A Coulomb centre in an anisotropic trap

A particle in three dimensions has H = p₁² + (4/9)p₂² + 4p₃² − 2/r + y²/4 + 4z², with ħ = 1 and momenta p₁, p₂, p₃ along x, y, z. Enclose its lowest energy E₀.

Bounds are rounded outwards (lower ones down, upper ones up). Gaps and percentages come from the rounded numbers as printed.

Split the coefficient of pᵢ² as sᵢ² + tᵢ². Expanding Σ‖(sᵢ∂ᵢ + κxᵢ/r)ψ‖² ≥ 0 gives Σsᵢ²pᵢ² ≥ (κ/r)Σsᵢ(1 − xᵢ²/r²) − κ², and the last sum is at least that of the two smallest sᵢ, so κ can be set to cancel the Coulomb term. The rest of each kinetic term goes to the trap, as t²p² + w²x² ≥ tw.

All of the kinetic energy: s = (1, 2/3, 2) needs κ = 2/(2/3 + 1) = 6/5, so E₀ ≥ −36/25 = −1.44.

One share for all axes: s = (4/5, 8/15, 8/5) leaves t = (3/5, 2/5, 6/5), and needs κ = 2/(8/15 + 4/5) = 3/2, so E₀ ≥ −9/4 + 1/5 + 12/5 = 7/20 = 0.35.

A share for each axis: s = (1, 16/25, 6/5) leaves t = (0, 14/75, 8/5), and needs κ = 2/(16/25 + 1) = 50/41, so E₀ ≥ −2500/1681 + 7/75 + 16/5 > 1.80.

A radial state sees the averages over the axes, (49/27)(−∇² + V) with V = 153r²/196 − 54/(49r); call the bracket's lowest level ε. The state ψ = e^(−a²r²/2) has ⟨rⁿ⁺²⟩/⟨rⁿ⟩ = (n + 3)/(2a²) and ⟨r⟩ = 2/(√π·a), and kinetic energy 3a²/2. So ⟨−∇² + V⟩ = 3a²/2 + 459/(392a²) − 108a/(49√π), which has a minimum near a = 1.06, and a = 1 gives ε ≤ 3/2 + 459/392 − 108/(49√π) < 1.43. Hence, from the unrounded value, E₀ ≤ (49/27)ε ≤ 349/72 − 4/√π < 2.60.

So 1.80 ≤ E₀ ≤ 2.60, a gap of 25% of the kinetic energy (3.20). Numerically (uncertified) E₀ ≈ 2.362. On the same scale the lower bounds −1.44, 0.35 and 1.80 miss it by 119%, 63% and 18%, and the upper by 7.4%.